Stretching zero-point energy of thioacetyl fluoride

Consider the 6 bonds of thioacetyl fluoride (SMILES CC(F)=S), leaving out all other motion: 1 is C–C (1.494 Å, a = 1.83 Å⁻¹); 2 is C–S (1.614 Å, a = 1.81 Å⁻¹); 3 is C–F (1.342 Å, a = 2.25 Å⁻¹); 4 is C–H (1.095 Å, a = 1.91 Å⁻¹); 5 and 6 are C–H (1.104 Å, a = 1.93 Å⁻¹). With Δrᵢ a bond's extension and aᵢ its Morse parameter, let xᵢ = aᵢΔrᵢ ∈ ℝ, pᵢ = −i∂/∂xᵢ and yᵢ = 1 − exp(−xᵢ). Wilson's kinetic matrix and B3LYP/def2-SVP force constants, rounded and without couplings under 0.4%, give symmetric matrices g and f. In cm⁻¹, H = p·gp + y·fy, with

p·gp = 9.41p₁² + 6.33p₂² + 11.6p₃² + 66.1p₄² + 67.5(p₅² + p₆²) − 5.8p₁p₂ − 4p₁p₃ − 3.6p₁p₄ − 3.3(p₁p₅ + p₁p₆) − 5.9p₂p₃ − 3.5(p₄p₅ + p₄p₆) − 3p₅p₆,
y·fy = 36100y₁² + 52700y₂² + 29600y₃² + 38200y₄² + 35400(y₅² + y₆²) + 5300y₁y₂ + 5500y₁y₃ + 1300(y₁y₅ + y₁y₆) + 11000y₂y₃ + 370y₅y₆.

Bound its lowest eigenvalue E. All claims are about this model, not about experiment.

Bounds, including any figure marked "at least", are rounded outwards (lower ones down, upper ones up); within lower bounds, ε and d·η/2 are rounded up, and the bonds' energies down. The percentages below come from the printed numbers.

Uncoupled, each bond would be a Morse oscillator with energy √(gᵢᵢfᵢᵢ) − gᵢᵢ/4, in all 580.486 + 575.991 + 583.069 + 1572.506 + 2·1528.926 = 6369.904. Since |2gᵢⱼpᵢpⱼ| ≤ ε(gᵢᵢpᵢ² + gⱼⱼpⱼ²) for ε = |gᵢⱼ|/√(gᵢᵢgⱼⱼ), and likewise for f, paying for the cross terms leaves the shares (0.227, 0.279, 0.463, 0.873, 0.884, 0.884) of the gᵢᵢ and (0.816, 0.799, 0.775, 1, 0.975, 0.975) of the fᵢᵢ. So E ≥ 250.31 + 272.25 + 349.66 + 1470.27 + 2·1420.18 = 5182.85, and with one quantum in bond 1 the next level is at least 5680.27.

Completing a square with any vector field F(x) gives p·gp ≥ div F − F·g⁻¹F. Take F = N(y − η) for a matrix N with diagonal d, so that div F = Σdᵢ(1 − yᵢ), and put η = f⁻¹d/2. What remains is a quadratic form, and

E ≥ tr N − d·η/2 whenever f − Nᵀg⁻¹N ⪰ 0.

For N = diag(322.9, 341, 409.8, 1494.6, 1470, 1470) that matrix has the pivots 20900, 23100, 8260, 3370, 1950, 4.60, and E ≥ 5508.3 − 47.08. The choice N = √(gf) makes the matrix vanish. Its trace is half the sum of the harmonic frequencies 780.8, 1208.7, 1318.9, 3039.6, 3117.6, 3203.0, which before their rounding is at least 6334.34. It has d = (555.34, 540.56, 559.86, 1588.42, 1545.09, 1545.09) and η = (0.00600, 0.00398, 0.00816, 0.0208, 0.0216, 0.0216), whose unrounded values give d·η/2 ≤ 54.92.

From above, take the product of exp(−bᵢ(1 − mᵢ)xᵢ + bᵢyᵢ), with b = (61.94, 91.24, 50.51, 24.04, 22.9, 22.9) and means ⟨y⟩ = m = (0.00633, 0.00427, 0.00852, 0.0208, 0.0216, 0.0216). Its energy is 3157.94 (kinetic) + 3158.09 (variances) + 55.48 (m·fm). Ritz's method multiplies it by polynomials in y. Each distance below is to the best opposite bound, 6279.42 or 6279.74, relative to the anharmonic correction 54.92.

method | bound | distance | time
N diagonal | ≥ 5461.22 | 1490% | 40 ms
N on bonds that meet (24 entries) | ≥ 6277.7 | 3.7% | 30 ms
N full (36 entries) | ≥ 6279.42 | 0.58% | 10 ms
degree 0 (1 function) | ≤ 6371.6 | 168% | 30 ms
degree 2 (28 functions) | ≤ 6288.7 | 17% | 40 ms
degree 4 (210 functions) | ≤ 6280.8 | 2.5% | 50 ms
degree 6 (924 functions) | ≤ 6279.85 | 0.78% | 70 ms
degree 8 (3003 functions) | ≤ 6279.74 | 0.58% | 100 ms

Temple's inequality cannot start, since 5680.27 is 599 below the trial energy. So 6279.42 ≤ E ≤ 6279.74 for thioacetyl fluoride, and the uncoupled value is too high by at least 90.

Forcing some entries of N to zero, and maximizing its trace again, shows what the 5 kinds of pair with the largest |NᵢⱼNⱼᵢ| are worth; the loss is the fall in the lower bound. Couplings are relative to the geometric mean of the diagonal, and the correlation of the y's is the Ritz state's.

pairs | bonds | in g | in f | correlation | loss
(1,2) | C–C, C–S | −0.376 | 0.061 | −0.230 | 200
(2,3) | C–S, C–F | −0.344 | 0.139 | −0.253 | 140
(1,3) | C–C, C–F | −0.191 | 0.084 | −0.149 | 88
(1,4) | C–C, C–H | −0.072 | 0 | −0.033 | 41
(4,5) (4,6) | C–H, C–H | −0.026 | 0 | −0.013 | 58

For other masses, recalculate the full N, and the Ritz value at degree 8 with b and m adapted to the new g. A deuteron on bond 4 makes g₄₄ = 35.61 and 5863.01 ≤ E ≤ 5863.33. A deuteron on bond 5 makes g₅₅ = 36.37 and 5874.76 ≤ E ≤ 5875.09. In this model deuterium therefore prefers bond 4 (C–H), by at least 11 cm⁻¹.

Gaps and ratios use the printed bounds unless stated. Intermediate decimals and uncertified values are each rounded from full precision. The final lower bound is that of the full N, kept to eight decimals.